Exactly solvable pieces for the spin-1/2 Heisenberg model on the deltoidal trihexagonal lattice with centred squares, J = (1/2, 2/3, 3/4, 1, −1)

Spins 1/2 sit on the infinite deltoidal trihexagonal lattice with centred squares. Its 2D cell has twelve sites (A, B1 to B3, C1, C2, D1 to D6), and B1(−1,1) is B1 shifted by (−1,1) cells. Each cell's 36 bonds form five symmetry classes:
class 1, J₁ = 1/2: A–B1, A–B1(−1,1), A–B2, A–B2(0,1), A–B3, A–B3(−1,0) (making a connected net)
class 2, J₂ = 2/3: B1–C1, B1–C2, B2–C1, B2–C2(−1,0), B3–C1(0,1), B3–C2 (making a connected net)
class 3, J₃ = 3/4: B1–D1, B1–D2, B1–D3, B1–D5, B2–D1, B2–D2(−1,0), B2–D4(−1,0), B2–D6(0,−1), B3–D3(0,1), B3–D4, B3–D5, B3–D6 (spokes, making a connected net)
class 4, J₄ = 1: C1–D1, C1–D3, C1–D6(0,−1), C2–D2, C2–D4, C2–D5 (spokes, making three-arm stars)
class 5, J₅ = −1: A–D1, A–D2(−1,1), A–D3(−1,1), A–D4(−1,0), A–D5, A–D6 (spokes, making six-arm stars)
H = Σ J Sᵢ·Sⱼ counts each bond once, with ħ = 1. Bound the ground-state energy per site, e.

Decimal bounds are rounded outwards (lower ones down, upper ones up). Gaps and percentages come from the printed numbers.

Let cₖ be the mean of ⟨S·S⟩ over class k. The classes have 1/2, 1/2, 1, 1/2 and 1/2 bonds per site, so e = (1/4)c₁ + (1/3)c₂ + (3/4)c₃ + (1/2)c₄ − (1/2)c₅. An operator inequality on a small piece, averaged over its symmetry copies, constrains c₁, c₂, c₃, c₄ and c₅ in any state. Minimizing e under such constraints gives a lower bound. A piece's sites are numbered as listed, and a sum of spins shares its letter with its quantum number.

Single bonds allow −3/4 ≤ c₁, c₂, c₃, c₄, c₅ ≤ 1/4, so e ≥ −3/2, with the optimum c = (−3/4, −3/4, −3/4, −3/4, 1/4).

Stars.
(a) On the four-arm star {B1, D1, D2, D3, D5}, K = S₂+S₃+S₄+S₅ and T = S₁+K give S₁·K = (1/2)T(T+1) − (1/2)K(K+1) − 3/8, with minimum −3/2 at (K, T) = (2, 3/2) (next −1 at (1, 1/2), then 0 at (0, 1/2)). Its four bonds of class 3 give 4c₃ ≥ −3/2, which the last optimum's −3 violates.
(b) The four-arm star {C1, B1, D1, D3, D6(0,−1)} has the levels of (a). Its bonds 1–2 (class 2) and 1–3, 1–4, 1–5 (class 4) give c₂ + 3c₄ ≥ −3/2, which the last optimum's −3 violates.
(c) On the six-arm star {C1, B1, B2, D1, D3, B3(0,−1), D6(0,−1)}, K = S₂+…+S₇ and T = S₁+K give S₁·K = (1/2)T(T+1) − (1/2)K(K+1) − 3/8, with minimum −2 at (K, T) = (3, 5/2) (next −3/2 at (2, 3/2), then −1 at (1, 1/2)). Its bonds 1–2, 1–3, 1–6 (class 2) and 1–4, 1–5, 1–7 (class 4) give 3c₂ + 3c₄ ≥ −2, which the last optimum's −9/2 violates.
(d) The six-arm star {B1, A, D1, D2, D3, D5, A(1,−1)} has the levels of (c). Its bonds 1–2, 1–7 (class 1) and 1–3, 1–4, 1–5, 1–6 (class 3) give 2c₁ + 4c₃ ≥ −2, which the last optimum's −9/2 violates.
By c₅ ≤ 1/4, (a), (b), (c) and (d), e = (1/2)(−c₅) + (1/16)(4c₃) + (1/12)(c₂ + 3c₄) + (1/12)(3c₂ + 3c₄) + (1/8)(2c₁ + 4c₃) ≥ −1/8 − 3/32 − 1/8 − 1/6 − 1/4 = −73/96, now at c = (−1/4, −1/4, −3/8, −5/12, 1/4).

Simplices.
(e) On the triangle {B2, C1, D1}, T = S₁+S₂+S₃ gives S₁·S₂ + S₁·S₃ + S₂·S₃ = (1/2)T(T+1) − 9/8, with minimum −3/4 at T = 1/2 (next 3/4 at 3/2). Its bonds 1–2 (class 2), 1–3 (class 3) and 2–3 (class 4) give c₂ + c₃ + c₄ ≥ −3/4, which the last optimum's −25/24 violates.
The new optimum also rests on pieces of an earlier kind.
(f) On the three-arm star {C1, D1, D3, D6(0,−1)}, K = S₂+S₃+S₄ and T = S₁+K give S₁·K = (1/2)T(T+1) − (1/2)K(K+1) − 3/8, with minimum −5/4 at (K, T) = (3/2, 1) (next −3/4 at (1/2, 0), then 1/4 at (1/2, 1)). Its three bonds of class 4 give 3c₄ ≥ −5/4, which the last optimum's −5/4 just meets.
(g) The six-arm star {A, B1, B2, B3, B2(0,1), B3(−1,0), B1(−1,1)} has the levels of (c). Its six bonds of class 1 give 6c₁ ≥ −2, which the last optimum's −3/2 satisfies.
By c₅ ≤ 1/4, (f), (g), (d) and (e), e = (1/2)(−c₅) + (1/18)(3c₄) + (1/144)(6c₁) + (5/48)(2c₁ + 4c₃) + (1/3)(c₂ + c₃ + c₄) ≥ −1/8 − 5/72 − 1/72 − 5/24 − 1/4 = −2/3, now at c = (−1/3, 0, −1/3, −5/12, 1/4).

Complete multipartite pieces gain nothing, as c = (−1/3, 0, −1/3, −5/12, 1/4) still satisfies all 9 inequalities kept for these pieces, which aren't listed here.

Pieces with weighted inner bonds.
(h) On the 7-site piece {B1, C1, D1, D3, C2, D2, D5}, K = S₃+S₄, L = S₂+K, M = S₆+S₇, N = S₅+M, P = L+N and T = S₁+P give 3S₁·P + S₅·M + S₂·K = (3/2)T(T+1) − (3/2)P(P+1) + (1/2)N(N+1) − (1/2)M(M+1) + (1/2)L(L+1) − (1/2)K(K+1) − 15/8, with minimum −5 at (K, L, M, N, P, T) = (1, 1/2, 1, 1/2, 1, 1/2), (1, 1/2, 1, 3/2, 2, 3/2) and (1, 3/2, 1, 3/2, 3, 5/2) (next −4 at (0, 1/2, 1, 1/2, 1, 1/2) and (0, 1/2, 1, 3/2, 2, 3/2)), up to swapping like groups of sites. Its bonds 1–2, 1–5 (class 2), 1–3, 1–4, 1–6, 1–7 (class 3) and 2–3, 2–4, 5–6, 5–7 (class 4), counted with their weights, give 6c₂ + 12c₃ + 4c₄ ≥ −5, which the last optimum's −17/3 violates.
(i) On the 9-site piece {B1, A, A(1,−1), C1, D1, D3, C2, D2, D5}, K = S₅+S₆, L = S₄+K, M = S₈+S₉, N = S₇+M, P = S₂+S₃+L+N and T = S₁+P give 3S₁·P + S₇·M + S₄·K = (3/2)T(T+1) − (3/2)P(P+1) + (1/2)N(N+1) − (1/2)M(M+1) + (1/2)L(L+1) − (1/2)K(K+1) − 15/8, with minimum −13/2 at (K, L, M, N, P, T) = (1, 1/2, 1, 1/2, 2, 3/2), (1, 1/2, 1, 3/2, 3, 5/2) and (1, 3/2, 1, 3/2, 4, 7/2) (next −11/2 at (0, 1/2, 1, 1/2, 2, 3/2) and (0, 1/2, 1, 3/2, 3, 5/2)), up to swapping like groups of sites. Its two class-1, two class-2, four class-3 and four class-4 bonds, counted with their weights, give 6c₁ + 6c₂ + 12c₃ + 4c₄ ≥ −13/2, which the last optimum's −23/3 violates.
By c₅ ≤ 1/4, (f), (d), (h) and (i), e = (1/2)(−c₅) + (5/54)(3c₄) + (1/48)(2c₁ + 4c₃) + (1/48)(6c₂ + 12c₃ + 4c₄) + (5/144)(6c₁ + 6c₂ + 12c₃ + 4c₄) ≥ −1/8 − 25/216 − 1/24 − 5/48 − 65/288 = −529/864, now at c = (−1/4, 7/36, −3/8, −5/12, 1/4).

Trial states give upper bounds.
Put B1, B2, B3, C1 and C2 down and A, D1, D2, D3, D4, D5 and D6 up in every cell. Then 6 of 6, 0 of 6, 12 of 12, 6 of 6 and 0 of 6 bonds are antiparallel, so c = (−1/4, 1/4, −1/4, −1/4, 1/4) and e ≤ −5/12 < −0.4166.
On each antiparallel bond, with i up and j down, now apply exp(−2iθ SˣᵢSʸⱼ), and write s = sin θ, u = cos θ. These gates commute, and a partner of spin S shortens a site's mean spin by u^(2S). Summing 2S over a site's partners gives m = 6 (A, B1, B2, B3) and 3 (C1, C2, D1, D2, D3, D4, D5, D6). With g = uᵐ⁻¹, a gated bond's ⟨S·S⟩ is multiplied by gᵢgⱼ + s(gᵢ + gⱼ), and any other's by u^(2S) for each partner that its ends don't share:
  c₁ = −(1/4)u¹⁰ − (1/2)su⁵
  c₂ = (1/4)u⁵
  c₃ = −(1/4)u⁷ − (1/4)su² − (1/4)su⁵
  c₄ = −(1/4)u⁴ − (1/2)su²
  c₅ = (1/4)u⁵
At s = 0.24, c ≈ (−0.2893, 0.2155, −0.3114, −0.3351, 0.2155) and e ≤ −0.5093.

Each row keeps the pieces above it, except in the last column. Gaps run from the exact fractions above to the −0.5093 of the gated state, relative to its magnitude.
pieces added | inequalities kept for these pieces (the strongest for each left side) | e ≥ | gap | e ≥ from these and single bonds
single bonds | 10 | −1.5000 | 195% | −1.5000
stars | 37 | −0.7605 | 49% | −0.7605
simplices | 2 | −0.6667 | 31% | −0.7917
complete multipartite pieces | 9 | −0.6667 | 31% | −0.8959
pieces with weighted inner bonds | 130 | −0.6123 | 20% | −0.6156
The last column also rests on:
  c₁ + c₃ + c₅ ≥ −3/4, from equal weights on the triangle {A, B2, D1}
  2c₂ + 2c₃ ≥ −2, from equal weights on the square {B1, B2, C1, D1} (opposite corners first)
  2c₃ + 2c₄ ≥ −2, from equal weights on the square {B1, C1, D1, D3} (opposite corners first)
  2c₁ + 2c₂ + 2c₃ + c₄ + c₅ ≥ −2, from equal weights on the square pyramid {D1, A, C1, B1, B2}
  3c₂ + 2c₃ + 9c₄ ≥ −4, from weights 3 (1–2, 1–3, 1–4, 1–5) and 1 (3–4, 3–5) on the 5-site piece {C1, D6(0,−1), B1, D1, D3}
  4c₁ + 8c₃ + 2c₅ ≥ −7/2, from weights 2 (1–2, 1–3, 1–4, 1–5, 1–6, 1–7) and 1 (4–5, 6–7) on the 7-site piece {B1, D1, D2, A, D5, D3, A(1,−1)}
  for simplices, e = (1/6)(−c₂) + (3/4)(−c₅) + (1/4)(c₁ + c₃ + c₅) + (1/2)(c₂ + c₃ + c₄) ≥ −1/24 − 3/16 − 3/16 − 3/8 = −19/24
  for complete multipartite pieces, e = (1/24)c₃ + (5/8)(−c₅) + (1/24)(2c₂ + 2c₃) + (3/16)(2c₃ + 2c₄) + (1/8)(2c₁ + 2c₂ + 2c₃ + c₄ + c₅) ≥ −1/32 − 5/32 − 1/12 − 3/8 − 1/4 = −43/48
  for pieces with weighted inner bonds, e = (565/1008)(−c₅) + (5/126)(3c₂ + 2c₃ + 9c₄) + (61/2016)(4c₁ + 8c₃ + 2c₅) + (43/3024)(6c₂ + 12c₃ + 4c₄) + (65/3024)(6c₁ + 6c₂ + 12c₃ + 4c₄) ≥ −565/4032 − 10/63 − 61/576 − 215/3024 − 845/6048 = −1241/2016
Of the inequalities kept in all rows together, 163 aren't printed above, as no bound in the table needs them.

So −0.6123 ≤ e ≤ −0.5093. The gated state leaves slack 0.0345 in c₅ ≤ 1/4, 0.2447 in (f), 0.1758 in (d), 1.2158 in (h) and 0.9800 in (i). Multiplied by 1/2, 5/54, 1/48, 1/48 and 5/144, that is 17%, 22%, 4%, 25% and 33% of the gap of 0.1030 (101% in all, owing to rounding). With e ≤ −0.5093, single bonds and the lettered inequalities force −0.334 ≤ c₁ ≤ 0.162; c₂ ≥ −0.519; −0.375 ≤ c₃ ≤ −0.012; −0.417 ≤ c₄ ≤ −0.045; c₅ ≥ 0.044.

Varying J₁ alone needs no new inequality. The bound is then a broken line:
J₁ | optimal c | e ≥
0 to 3/4 | (−1/4, 7/36, −3/8, −5/12, 1/4) | −475/864 − (1/8)J₁
3/4 to 2 | (−1/3, 7/36, −1/3, −5/12, 1/4) | −14/27 − (1/6)J₁